Young-diagram inequalities for an SU(3) strip with four sites, one triangle and two pendant sites per cell

For each n ∈ ℤ, the sites aₙ, bₙ, cₙ and dₙ have three states (colours), P swaps two sites, and

H = Σₙ [2 [P(aₙ, bₙ) + P(bₙ, cₙ) + P(bₙ, dₙ) + P(dₙ, bₙ₊₁)] + P(dₙ, dₙ₊₁)].

Bound the ground-state energy per cell, e, in exact rationals.

Bounds and percentage ranges are rounded outwards (lower ends down, upper ends up), but values after ≈ are rounded to the nearest. The gap and percentages come from the printed bounds.

Averaged over n, let x = ⟨P(aₙ, bₙ) + P(bₙ, cₙ)⟩/2, y = ⟨P(bₙ, dₙ) + P(dₙ, bₙ₊₁)⟩/2 and z = ⟨P(dₙ, dₙ₊₁)⟩, so that e = 4x + 4y + z. A block here is two groups of sites, with one coupling inside each and one between them. The sum P(A) of all swaps in a group equals Σ(column − row) over the boxes of its Young diagram, which has at most three rows and is written by row lengths. The swaps across are P(A; B) = P(A ∪ B) − P(A) − P(B), and α⊗β → γ gives the diagrams of A, B and A ∪ B. A block's lowest level, averaged over its images under the lattice's symmetries, is a linear inequality on the means, and a linear program combines these.

Single bonds give x ≥ −1, y ≥ −1 and z ≥ −1, so e ≥ −4 − 4 − 1 = −9. Such blocks of three gain nothing in x, y and z alone.

Blocks of four sites:
- P(a₁, c₁, d₁; b₁) is least for [21]⊗[1] → [211], at −2 − 0 = −2, so 2x + y ≥ −2 (the last optimum had −3).
- P(b₁, b₂, d₂; d₁) is least for [21]⊗[1] → [211], at −2 − 0 = −2, so 2y + z ≥ −2 (was −3).
Then e = 2(2x + y) + (2y + z) ≥ −4 − 2 = −6. An optimal point is x = −2/3, y = −2/3, z = −2/3.

Blocks of five sites:
- P(d₁, a₂, c₂, d₂; b₂) is least for [22]⊗[1] → [221], at −2 − 0 = −2, tied with [31]⊗[1] → [311], so x + y ≥ −1 (was −4/3).
- P(d₁, b₂, b₃, d₃; d₂) is least for [22]⊗[1] → [221], at −2 − 0 = −2, tied with [31]⊗[1] → [311], so y + z ≥ −1 (was −4/3).
Then e = 2(x + y) + (2x + y) + (y + z) ≥ −2 − 2 − 1 = −5. An optimal point is x = −1, y = 0, z = −1. Such blocks of six gain nothing in x, y and z alone.

All two-group blocks of up to six among nine consecutive sites (ordered a₁, b₁, c₁, d₁, a₂, …), with 16 unknowns, stay at −5.

From above, take products of antisymmetrized blocks. A swap is −1 inside one, and between blocks its mean is the chance of equal colours. Periods of 1, 2 and 3 cells were searched.
- Single sites, repeated every two cells: give colour 1 to a₁, c₁, d₁, a₂, c₂, colour 2 to b₁, b₂ and colour 3 to d₂. Then x = 0, y = 0 and z = 0, so e ≤ 0.
- Pairs, repeated every two cells: antisymmetrize b₁c₁ in colours {1, 2} and b₂d₂ in colours {1, 2}; give colour 3 to a₁, d₁, a₂, c₂. Then x = (3×0 − 1)/4 = −1/4, y = (2×0 − 1 + 1/2)/4 = −1/8 and z = 0, so e ≤ −3/2 = −1.5.
- Up to three sites, repeated every three cells: antisymmetrize a₁b₁c₁ in a singlet, d₁d₂d₃ in a singlet, a₂b₂c₂ in a singlet and a₃b₃c₃ in a singlet. Then x = −1, y = 1/3 and z = (−2×1 + 1/3)/3 = −5/9, so e ≤ −29/9 ≈ −3.2222.

Numerically, weighted clusters of 9 sites certify e ≥ −4.614 (0.5 s for the best cluster tried), and a matrix-product state of bond dimension 32 certifies e ≤ −4.289 (4 s). The gap between the rational bounds −5 and −29/9 is 1.78, about 24% of the best upper bound's depth below the infinite-temperature energy of 3. By the numerical bounds, the rational lower bound's own error is 21 to 40% of that gap.

The matrix-product state has x = −0.742, y = −0.216 and z = −0.458 (uncertified). Its excess over −5, which includes its own error, is the sum of each inequality's slack times its multiplier:

inequality | slack | multiplier | product
x + y ≥ −1 | 0.042 | 2 | 0.084
2x + y ≥ −2 | 0.300 | 1 | 0.300
y + z ≥ −1 | 0.326 | 1 | 0.326

These products, from the rounded means, add up to 0.710.